Single positivity conditions for spinless fermions on a square with a triangular roof

The c are fermion operators, and n = c†c. There are N particles. Enclose the lowest eigenvalue E₀ of
  (a) H = 2n₁n₂ + 2n₁n₄ + 3n₁n₅ + 2n₂n₃ + 3n₂n₅ + 2n₃n₄ − (c†₁c₂ + c†₁c₄ + c†₁c₅ + c†₂c₃ + c†₂c₅ + c†₃c₄ + h.c.); N = 3
  (b) H = 2n₁n₂ + 2n₁n₄ + 4n₁n₅ + 2n₂n₃ + 4n₂n₅ + 4n₃n₄ − (c†₁c₂ + c†₁c₄ − c†₁c₅ + c†₂c₃ − c†₂c₅ − c†₃c₄ + h.c.); N = 2

Bounds are rounded outwards (lower ones down, upper ones up). Percentages come from the rounded numbers as printed.

(a) H is unchanged by complex conjugation and the site permutation (1 2)(3 4). Average the ground state over the group that these generate, and write ≃ between operators that then have equal means. Then H ≃ −2c†₁c₂ − 4c†₁c₄ − 4c†₁c₅ − 2c†₃c₄ + 2n₁n₂ + 4n₁n₄ + 6n₁n₅ + 2n₃n₄. The aim is to write this as a constant plus positive multiples of operators P with ⟨P⟩ ≥ 0. Below, |A|² is A†A. The standard conditions D, Q and G are A†A for A made of cc, c†c† and c†c, while T1 and T2 are A†A + AA† for ccc and c†cc.

With inequalities on single sites and bonds, the operators are
  P₁ = Σn − 3 ≃ −3 + 2n₁ + 2n₃ + n₅ (mean 0)
  P₂ = n₁n₂ (D)
  P₃ = (1 − n₁)(1 − n₂) = 1 − n₁ − n₂ + n₁n₂ ≃ 1 − 2n₁ + n₁n₂ (Q)
  P₄ = |n₁(1 − n₂) − c†₁c₂|² = n₁ + n₂ − 2n₁n₂ − (c†₁c₂ + h.c.) ≃ 2n₁ − 2c†₁c₂ − 2n₁n₂
  P₅ = (1 − n₁)(1 − n₄) = 1 − n₁ − n₄ + n₁n₄ ≃ 1 − n₁ − n₃ + n₁n₄ (Q)
  P₆ = |n₁(1 − n₄) − c†₁c₄|² = n₁ + n₄ − 2n₁n₄ − (c†₁c₄ + h.c.) ≃ n₁ + n₃ − 2c†₁c₄ − 2n₁n₄
  P₇ = n₁n₅ (D)
  P₈ = (1 − n₁)(1 − n₅) = 1 − n₁ − n₅ + n₁n₅ (Q)
  P₉ = |n₁(1 − n₅) − c†₁c₅|² = n₁ + n₅ − 2n₁n₅ − (c†₁c₅ + h.c.) ≃ n₁ + n₅ − 2c†₁c₅ − 2n₁n₅
  P₁₀ = (1 − n₃)(1 − n₄) = 1 − n₃ − n₄ + n₃n₄ ≃ 1 − 2n₃ + n₃n₄ (Q)
  P₁₁ = |n₃(1 − n₄) − c†₃c₄|² = n₃ + n₄ − 2n₃n₄ − (c†₃c₄ + h.c.) ≃ 2n₃ − 2c†₃c₄ − 2n₃n₄
Then H ≃ 6P₁ + 3P₂ + P₃ + P₄ + 8P₅ + 2P₆ + 2P₇ + 8P₈ + 2P₉ + 4P₁₀ + P₁₁ − 3, so E₀ ≥ −3.

Allowing triangles too, the new operators are
  P₁₂ = n₁n₄ (D)
  P₁₃ = |c†₁ + c†₂ + 2c†₅|² = 6 − n₁ − n₂ − 4n₅ − (c†₁c₂ + 2c†₁c₅ + 2c†₂c₅ + h.c.) ≃ 6 − 2n₁ − 4n₅ − 2c†₁c₂ − 8c†₁c₅
  P₁₄ = n₁n₂n₅ + (1 − n₁)(1 − n₂)(1 − n₅) = 1 − n₁ − n₂ − n₅ + n₁n₂ + n₁n₅ + n₂n₅ ≃ 1 − 2n₁ − n₅ + n₁n₂ + 2n₁n₅ (T1)
Then 2H ≃ 10P₁ + P₄ + 12P₅ + 4P₆ + 8P₁₀ + 2P₁₁ + 4P₁₂ + P₁₃ + 6P₁₄ − 2, so E₀ ≥ −1.

For an upper bound, take the state (unnormalized; a ket lists its sites' occupations, and its own creation operators stand in the order of those sites):
  2|11100⟩ + 2|11010⟩ − |11001⟩ + 3|10110⟩ − 3|10101⟩ + 3|01110⟩ + 3|01011⟩ + 6|00111⟩ on sites 1, 2, 3, 4 and 5, with ⟨c†₁c₂⟩ = ⟨n₁n₂⟩ = 1/9, ⟨c†₁c₄⟩ = ⟨c†₂c₃⟩ = 1/3, ⟨c†₁c₅⟩ = ⟨c†₂c₅⟩ = 8/27, ⟨c†₃c₄⟩ = 4/81, ⟨n₁n₄⟩ = ⟨n₂n₃⟩ = 13/81, ⟨n₁n₅⟩ = ⟨n₂n₅⟩ = 10/81, ⟨n₃n₄⟩ = 2/3
This gives −2·(1/9) − 4·(1/3) − 4·(8/27) − 2·(4/81) = −230/81 from the hopping and 2·(1/9) + 4·(13/81) + 6·(10/81) + 2·(2/3) = 238/81 from the interaction. So ⟨H⟩ = 8/81 ≤ 0.0988.

Hence −1 ≤ E₀ ≤ 0.0988, a gap of 39% of the energy that the trial state gains by hopping (2.840). Numerically (uncertified) E₀ ≈ 0.0668, so the lower bound has 97% of the slack.

(b) Average as before. Then H ≃ −2c†₁c₂ − 4c†₁c₄ + 4c†₁c₅ + 2c†₃c₄ + 2n₁n₂ + 4n₁n₄ + 8n₁n₅ + 4n₃n₄.

With inequalities on single sites and bonds, the operators are
  P₁ = 2 − Σn ≃ 2 − 2n₁ − 2n₃ − n₅ (mean 0)
  P₂ = n₁n₂ (D)
  P₃ = (1 − n₁)(1 − n₂) = 1 − n₁ − n₂ + n₁n₂ ≃ 1 − 2n₁ + n₁n₂ (Q)
  P₄ = |n₁(1 − n₂) − c†₁c₂|² = n₁ + n₂ − 2n₁n₂ − (c†₁c₂ + h.c.) ≃ 2n₁ − 2c†₁c₂ − 2n₁n₂
  P₅ = n₁n₄ (D)
  P₆ = |n₁(1 − n₄) − c†₁c₄|² = n₁ + n₄ − 2n₁n₄ − (c†₁c₄ + h.c.) ≃ n₁ + n₃ − 2c†₁c₄ − 2n₁n₄
  P₇ = n₁n₅ (D)
  P₈ = |n₁(1 − n₅) + c†₁c₅|² = n₁ + n₅ − 2n₁n₅ + (c†₁c₅ + h.c.) ≃ n₁ + n₅ + 2c†₁c₅ − 2n₁n₅
  P₉ = n₃n₄ (D)
  P₁₀ = |n₃(1 − n₄) + c†₃c₄|² = n₃ + n₄ − 2n₃n₄ + (c†₃c₄ + h.c.) ≃ 2n₃ + 2c†₃c₄ − 2n₃n₄
Then H ≃ 2P₁ + 3P₂ + P₃ + P₄ + 8P₅ + 2P₆ + 12P₇ + 2P₈ + 6P₉ + P₁₀ − 5, so E₀ ≥ −5.

Allowing triangles too, the new operators are
  P₁₁ = |n₁(1 − n₅) + 2c†₁c₅|² = n₁ + 4n₅ − 5n₁n₅ + (2c†₁c₅ + h.c.) ≃ n₁ + 4n₅ + 4c†₁c₅ − 5n₁n₅
  P₁₂ = (1 − n₃)(1 − n₄) = 1 − n₃ − n₄ + n₃n₄ ≃ 1 − 2n₃ + n₃n₄ (Q)
  P₁₃ = |c†₁ + c†₂ − c†₅|² = 3 − n₁ − n₂ − n₅ − (c†₁c₂ − c†₁c₅ − c†₂c₅ + h.c.) ≃ 3 − 2n₁ − n₅ − 2c†₁c₂ + 4c†₁c₅
  P₁₄ = n₁n₂n₅ + (1 − n₁)(1 − n₂)(1 − n₅) = 1 − n₁ − n₂ − n₅ + n₁n₂ + n₁n₅ + n₂n₅ ≃ 1 − 2n₁ − n₅ + n₁n₂ + 2n₁n₅ (T1)
Then 5H ≃ 9P₂ + 2P₄ + 40P₅ + 10P₆ + 40P₇ + 20P₉ + 5P₁₀ + 2P₁₁ + 10P₁₂ + 3P₁₃ + 5P₁₄ − 24, so E₀ ≥ −24/5 = −4.8.

For an upper bound, take the state:
  3|11000⟩ + 6|10100⟩ − 4|10010⟩ − |10001⟩ + 4|01100⟩ − 6|01010⟩ + |01001⟩ − 2|00110⟩ + 6|00101⟩ − 6|00011⟩ on sites 1, 2, 3, 4 and 5, with ⟨c†₁c₂⟩ = 47/191, ⟨c†₁c₄⟩ = ⟨c†₂c₃⟩ = 36/191, ⟨c†₁c₅⟩ = ⟨c†₂c₅⟩ = −63/191, ⟨c†₃c₄⟩ = −84/191, ⟨n₁n₂⟩ = 9/191, ⟨n₁n₄⟩ = ⟨n₂n₃⟩ = 16/191, ⟨n₁n₅⟩ = ⟨n₂n₅⟩ = 1/191, ⟨n₃n₄⟩ = 4/191
This gives −2·(47/191) − 4·(36/191) + 4·(−63/191) + 2·(−84/191) = −658/191 from the hopping and 2·(9/191) + 4·(16/191) + 8·(1/191) + 4·(4/191) = 106/191 from the interaction. So ⟨H⟩ = −552/191 ≤ −2.8900.

Hence −4.8 ≤ E₀ ≤ −2.8900, a gap of 55% of the energy that the trial state gains by hopping (3.445). Numerically E₀ ≈ −2.9024, so the lower bound has over 99% of the slack.